Extended Bose–Hubbard model on the diamond chain at filling 1

Each site of the infinite diamond chain (each hub A is linked to the next through two B sites, which share a rung) holds any number of bosons, n = b†b. An A site (1/3 of all) has 4 side bonds, and a B site has 2 side bonds and 1 rung bond.
H = −Σ_side K_ij − ¼ Σ_rung K_ij + 6 Σ_side n_i n_j + (3/2) Σ_rung n_i n_j + Σ u_i, with K_ij = b_i†b_j + h.c. and u = 10n(n − 1).
Bound e, the lowest energy per site at mean density ⟨n⟩ = 1.

Bounds and percentage ranges are rounded outwards (lower ends down, upper ends up). Gaps and other percentages come from the printed numbers.

Anderson's bound writes H as a sum of overlapping cluster Hamiltonians h, each at least its lowest level. A chemical potential handles the density: replacing u by v = u − 17.5n shifts e by −17.5. Each h conserves N = Σ n, so small N can be diagonalized (levels at or near the minimum are rounded down, to certified floors). For the tail of large N, h is bounded by a sum of one-site floors, since ±K_ij ≤ n_i + n_j, and n_i n_j ≥ 0.
A side bond, from A to B, has h = −K₁₂ + 6n₁n₂ + ¼v₁ + (4/9)v₂. On |0, 2⟩, |1, 1⟩, |2, 0⟩ it is [−20/3, −√2, 0; −√2, −443/72, −√2; 0, −√2, −15/4]. For N = 0…5 the lowest levels are 0, −8.05, −8.0564, −1.986, 9.204, 25.325. For whole n the floor is 2.5n² − 7.875n ≥ 9n − 28.125 on A and (40/9)n² − (119/9)n ≥ 9n − 80/3 on B, so h ≥ 9N − 1315/24, which is at least −0.7917 from N = 6 on.
A rung bond has h = −¼K₁₂ + (3/2)n₁n₂ + (1/9)(v₁ + v₂). On |1, 1⟩, |2, 0⟩ (symmetrized) it is [−43/18, −1/2; −1/2, −5/3]. For N = 0…4 the lowest levels are 0, −2.194, −2.6446, −1.203, 2.067. For whole n the floor is (10/9)n² − (119/36)n ≥ 2n − 37/6 on each end, so h ≥ 2N − 37/3, which is at least −2.3334 from N = 5 on.
So e ≥ 17.5 + 4/3 × (−8.0564) + 1/3 × (−2.6446) ≥ 5.876.

Trial states bound e from above. The best Gutzwiller product of one-site states that was found has probabilities P(0), P(1), … ≈ 0.947, 0.053, <0.001, … with |⟨b⟩| = 0.23 on A, and 0.001, 0.527, 0.471, 0.001, <0.001, … with |⟨b⟩| = 0.76 on B. From its unrounded amplitudes, on-site energy 6.337, neighbours' interaction 1.718 and hopping −0.568 give e ≤ 7.487. Products of clusters of 2 sites, holding 1/4 of the side bonds and 1/2 of the rung bonds, give 7.416. Matrix-product states of bond dimension 2, 4, 8 and 12 give 7.187, 7.146, 7.126 and 7.122.

In the table, a cluster's bonds first have equal weights within a class, each with its share of its ends. Then each u, n, K_ij and n_i n_j gets its own weight. The chemical potential is optimized for every entry. Sectors up to the listed N (lower for a row's smaller clusters) are certified one by one, on symmetric states, which hold the lowest level by Perron–Frobenius. A star is all the bonds at one site. A double star is a bond and every bond that touches it. A star's rim is the bonds among its tips. 'With all neighbours' adds every adjacent site, and all bonds among them. An asterisk means that the tail's floor is reached, so a higher N could do better. Gaps from the reweighted bounds to 7.122 are relative to T = 0.959, the size of the hopping energy in the matrix-product state.
clusters | sites | N ≤ | states in the largest sector | e ≥ (equal) | e ≥ (reweighted) | gap | seconds
bonds | 2, 2 | 24 | 25 | 5.878 | 6.120 | 104% | 0.1
triangles | 3 | 10 | 36 | 6.422 | 6.422 | 73% | 0.04
two triangles on one bond | 4 | 12 | 140 | 6.836 | 6.836 | 30% | 0.1
stars | 5, 4 | 23 | 1123 | 6.689 | 6.953* | 18% | 3
stars with their rims | 5, 4 | 15 | 610 | 6.900 | 7.037 | 8.9% | 0.6
double stars | 6, 4 | 22 | 44408 | 6.781 | 7.043 | 8.2% | 40
triangles with all neighbours | 6 | 22 | 24388 | 6.931 | 7.045 | 8.0% | 14
bonds with all neighbours | 6, 4 | 22 | 24388 | 6.888 | 7.045 | 8.0% | 17

Once averaged over the lattice's symmetries, a state has the same ⟨n⟩, ⟨u⟩ and ⟨K⟩ throughout each class, and reweighting exploits that. The optimum of the equally weighted triangles with all neighbours has these uncertified averages:
part | averages | its best share of the class's u or K
α: 1 A site of degree 4 | ⟨n⟩ = 0.20, ⟨u⟩ = 0.10 | 0.97
β: 2 B sites of degree 3 | ⟨n⟩ = 1.40, ⟨u⟩ = 8.22 | 0.68
γ: 2 B sites of degree 2 | ⟨n⟩ = 1.36, ⟨u⟩ = 7.31 | 0.32
δ: 1 A site of degree 2 | ⟨n⟩ = 0.27, ⟨u⟩ = 0.08 | 0.03
2 side bonds α–β | ⟨K⟩ = 0.63 | 0.50
2 side bonds α–γ | ⟨K⟩ = 0.80 | 0.34
1 rung bond β–β | ⟨K⟩ = 1.51 | 0.63
2 side bonds β–δ | ⟨K⟩ = 0.97 | 0.16
1 rung bond γ–γ | ⟨K⟩ = 1.65 | 0.37
After reweighting, ⟨u⟩ = 0.05 to 0.10 on A sites, ⟨u⟩ = 8.13 on B sites, ⟨K⟩ = 0.74 on side bonds and ⟨K⟩ = 1.66 on rung bonds. Leaving the weights of n, of u or of the bonds unoptimized gives 7.028, 7.034 or 6.949. With all weights free, also making equivalent sites agree on every P(n) up to n = 4 gives 7.046. Thus 7.046 ≤ e ≤ 7.122, and the Gutzwiller bound is too high by 38% to 46% of T.

With the hopping scaled by s, using reweighted stars with their rims:
s | e ≥ | Gutzwiller e ≤ | its largest |⟨b⟩|
1/4 | 7.602 | 7.667 | <0.01
1/2 | 7.483 | 7.667 | <0.01
3/4 | 7.295 | 7.610 | 0.74
5/4 | 6.722 | 7.324 | 0.79
3/2 | 6.364 | 7.116 | 0.81
2 | 5.548 | 6.563 | 0.84
As e is concave in s, the true hopping energy at s = 1 is at least (6.364 − 7.122)/0.5 = −1.516 and at most (7.122 − 7.483)/0.5 = −0.722.